Delsarte–Yudin bounds for 37 pure states on ℂP² with the soft-core repulsion 1/(1 + (r/0.7)³)

N = 37 pure states of a system with 3 levels act as classical particles. Unit vectors x and y have the distance r = √(1 − |⟨x,y⟩|²). The energy E sums 1/(1 + (r/0.7)³) over all 666 pairs, and E₀ is its minimum. Particles may coincide.

Bounds are rounded outwards (lower ones down, upper ones up). Gaps and the slack on the trial come from the printed bounds.

Write 1/(1 + (r/0.7)³) as f(t), with t = |⟨x,y⟩|². The zonal polynomials of ℂP² are P₁ = (3t − 1)/2, P₂ = (10t² − 8t + 1)/3, P₃ = (35t³ − 45t² + 15t − 1)/4, P₄ = (126t⁴ − 224t³ + 126t² − 24t + 1)/5, P₅ = (462t⁵ − 1050t⁴ + 840t³ − 280t² + 35t − 1)/6, … By the addition theorem, each structure factor S_k = 1 + (2/37) Σ_pairs P_k(t) is a sum of squares. For h = Σ c_k P_k,
E = 684.5 c₀ − 18.5 h(1) + Σ_pairs (f − h) + 18.5 Σ_(k≥1) c_k S_k,
so E₀ ≥ 684.5 c₀ − 18.5 h(1) if h ≤ f and c₁, c₂, … ≥ 0. Numerically f = 0.419 + 0.435 P₁ + 0.187 P₂ + 0.0246 P₃ − 0.0232 P₄ − 0.0216 P₅ − 0.0114 P₆ + … The negative P₄ term rules out h = f.

Linear programs find h, and interval arithmetic proves h ≤ f. The dual optimum (uncertified) gives a particle w partners at each contact point t, and its first negative S_k shows the least degree worth trying next.
degree | t (w) with w ≥ 0.01 | f(t) | lower bound | next S_k ≤ −0.002 (k ≤ 20) | seconds
1 | 0.315 (36) | 0.377 | 250.9 | S₂ = −5.3 | 0.03
2 | 0 (11.1), 0.456 (24.9) | 0.255, 0.461 | 264.560 | S₃ = −3.0 | 0.05
3 | 0 (9.3), 0.4 (25.7), 1 (1.1) | 0.255, 0.425, 1 | 265.080 | S₅ = −0.30 | 0.04
5 | 0.006 (9.6), 0.403 (25.4), 1 (1) | 0.257, 0.426, 1 | 265.111 | – | 0.04

The best of 300 descents puts the particles on 18 sites, to within r = 0.02: 1 site holding 3 and 17 sites holding 2. Between sites t runs from 0 to 0.492. Its S_k start 0.00058, 0.027, 0.47, 5.4, 0.45, 2.1. Its verified energy gives 265.111 ≤ E₀ ≤ 265.492. Random positions average 279.23, so the correlation energy (the amount that the upper bound saves) is 13.74. Relative to the correlation energy, the gap is 106% at degree 1, 6.8% at 2, 3.0% at 3 and 2.8% at 5.

A short certificate is exactly
h = 0.414287 + 0.41608 P₁ + 0.15695 P₂ + 0.01268 P₃,
with h ≤ f proved on 23 subintervals. It has h(1) = 0.999997 against f(1) = 1, so E₀ ≥ 265.079. Its slack on the trial is 0.413. From unrounded values, the S_k supply 46.3% of that, including S₂ (18.7%) and S₃ (26.5%). The table shares out the rest, assigning the trial's pairs to the nearest local minimum of f − h.
t | P₁, P₂, P₃ | f | h | pairs | share of slack
0 | −0.5, 0.333, −0.25 | 0.255398 | 0.255394 | 180 | 20.1%
0.4 | 0.1, −0.2, 0.01 | 0.424632 | 0.424632 | 466 | 33.6%
1 | 1, 1, 1 | 1.000000 | 0.999997 | 20 | under 0.1%

The same h gives E₀ ≥ 0.2071435N² − 0.4999985N for every N.
N | lower | trial's sites × occupancy | upper
35 | 236.250 | 17×2 + 1×1 | 236.584
36 | 250.458 | 18×2 | 250.811
37 | 265.079 | 1×3 + 17×2 | 265.492
38 | 280.115 | 1×3 + 17×2 + 1×1 | 280.586
39 | 295.565 | 1×3 + 18×2 | 296.055

Must particles come close? If all pairs have r ≥ r₀, h ≤ f is only needed there, and degree 20 gives E ≥ 265.173 for r₀ = 0.05, E ≥ 265.334 for r₀ = 0.1 and E ≥ 265.827 for r₀ = 0.2. The last exceeds the upper bound, so every ground state has a pair with r < 0.2.